⁵³Mn in the f7/2–p3/2 shell model with a surface delta force

⁵³Mn is modelled as five protons and eight neutrons outside an inert ⁴⁰Ca core, in the finite basis of the orbits 0f7/2 and 1p3/2 at ε = 0 and 2.1 MeV. They interact only through the surface delta force −4πA δ(Ω₁₂), with all radial integrals set to 1 and A = 0.4 MeV for pairs of isospin 0 and 0.5 MeV for isospin 1. Bound the ground-state energy E, the lowest of 31,051 levels.

Bounds are rounded outwards (lower ones down, upper ones up). Gaps come from the printed numbers.

Diagonal elements of the interaction V, in MeV:
f7/2–f7/2, J = 0…7: −2.00, −0.84, −0.48, −0.39, −0.23, −0.38, −0.12, −0.65
f7/2–p3/2, J = 2…5: −0.55, −0.61, −0.05, −1.07 (T = 0) and −1.03, 0, −0.32, 0 (T = 1)
p3/2–p3/2, J = 0…3: −1.00, −0.48, −0.20, −0.48
Between J = 0 pairs in f7/2, p3/2, V ≈ [−2.00, −1.41; −1.41, −1.00].

Average over all determinants of protons (f7/2)⁵, neutrons (f7/2)⁸. Pair counts times means of the unrounded V, isospin 0 then 1, are 22.5·(−0.5333) + 55.5·(−0.2857) for f7/2–f7/2. With Σε = 0, this centroid gives E ≤ −27.85.

H is the sum over 78 pairs of V + (ε₁ + ε₂)/12, whose lowest eigenvalues, with their (J, T), are at least −2.893 (0, 1), −1.565 (2, 1), −1.312 (5, 0) and −1.292 (3, 0). So E ≥ 78·(−2.893) ≥ −225.66. By Sasaki's bound one pair state holds at most (13 − 1)/2 = 6 pairs, so filling the multiplets gives E ≥ 18·(−2.893) + 60·(−1.565) ≥ −145.98.

Minimizing ⟨H⟩ over two-body density matrices that obey necessary conditions gives a lower bound. Coupled to good angular momentum, the matrix has 30 entries, with ⟨T²⟩ ≥ 15/4. D, Q and G require ⟨O†O⟩ ≥ 0 for O = aa, a†a† and a†a, and T1 and T2 require ⟨O†O + OO†⟩ ≥ 0 for a†a†a† and a†a†a, in blocks labelled by the rank and isospin of O. Where a row's optimum clearly violates a block not yet imposed, one is named. The last row gives up isospin averaging, to fix exactly Z = 5 valence protons.
conditions | blocks, largest size | E ≥ | gap | violated eigenvalue | time
D | 12, 3 | −225.58 | 4198% | G(1, 0): −6.4 | 20 ms
DQ | 24, 3 | −164.54 | 2872% | G(1, 0): −4.5 | 30 ms
DG | 28, 4 | −41.05 | 187% | Q(4, 1): −0.064 | 50 ms
DQG | 40, 4 | −40.85 | 183% | T2(5/2, 1/2): −0.27 | 50 ms
+T1 | 58, 12 | −38.81 | 138% | T2(1/2, 1/2): −0.15 | 0.1 s
+T2 | 79, 34 | −36.08 | 79% | – | 0.3 s
+sharp Z | 86, 68 | −34.70 | 49% | – | 1 s
From above, Hartree–Fock (0.1 s) gives −30.12 and diagonalization (31,051 states, 3 s) gives −32.45. So −34.70 ≤ E ≤ −32.45 MeV, with the lower bound from the +sharp Z row, whose own certificate isn't printed. Gaps to that upper bound are shares of 4.60 MeV, the trial state's gain below the centroid.

In the trial state, the DQG certificate's squares make up its gap of 8.40 MeV (G 94%, Q 6%, D under 1%). Of its 16 G blocks, these matter most. Listed, from unrounded values, are the lowest eigenvalue at the DQ optimum, the MeV lost if the block is dropped, its squares' value in the trial state, and the main transitions in its leading square.
block | eigenvalue | loss | value | transitions
(3, 0) | −4.50 | 3.2 | 0.62 | 40% p3/2→f7/2, 30% f7/2→f7/2, 23% p3/2→p3/2
(1, 0) | −4.50 | 2.4 | 0.45 | 96% f7/2→f7/2, 4% p3/2→p3/2
(5, 0) | −4.21 | 2.2 | 0.84 | 54% p3/2→f7/2, 25% f7/2→p3/2, 21% f7/2→f7/2
(2, 1) | −1.09 | 0.80 | 1.20 | 50% p3/2→f7/2, 29% f7/2→f7/2, 17% p3/2→p3/2
(3, 1) | −1.17 | 0.80 | 1.36 | 35% f7/2→f7/2, 30% p3/2→f7/2, 25% p3/2→p3/2
(5, 1) | −1.09 | 0.44 | 1.94 | 52% p3/2→f7/2, 27% f7/2→f7/2, 21% f7/2→p3/2
(1, 1) | −1.17 | 0.39 | 0.85 | 77% f7/2→f7/2, 23% p3/2→p3/2
(2, 0) | −4.21 | 0.36 | 0.19 | 66% p3/2→f7/2, 29% f7/2→p3/2

The orbits' occupations (uncertified), and the number of pairs in the fullest J = 0 isotriplet, with I the total spin:
optimum | f7/2 | p3/2 | pairs | ⟨I²⟩
DQ | 9.00 | 4.00 | 55.24 | −1127.3
DQG | 9.79 | 3.21 | 4.14 | 0.0
+T1 | 10.29 | 2.71 | 4.06 | 0.0
+T2 | 11.32 | 1.68 | 2.88 | 3.5
Hartree–Fock | 11.53 | 1.47 | 1.73 | 23.4
diagonalization | 11.39 | 1.61 | 2.66 | 15.8

Neighbouring nuclei, with the same H, have these two lower bounds and upper bound:
nucleus | DQG | +T2, proton number fixed exactly | E ≤
⁵¹Mn | −34.95 | −29.54 | −27.46
⁵²Mn | −38.02 | −32.34 | −29.24
⁵³Mn | −40.85 | −34.70 | −32.45
⁵⁴Mn | −43.12 | −36.68 | −33.85
⁵⁵Mn | −43.96 | −38.27 | −36.57
Removing a neutron from ⁵³Mn changes E by 0.11 to 5.46 MeV. E(⁵²Mn) + E(⁵⁴Mn) − 2E(⁵³Mn) is between −4.12 and 6.31, which leaves its sign open.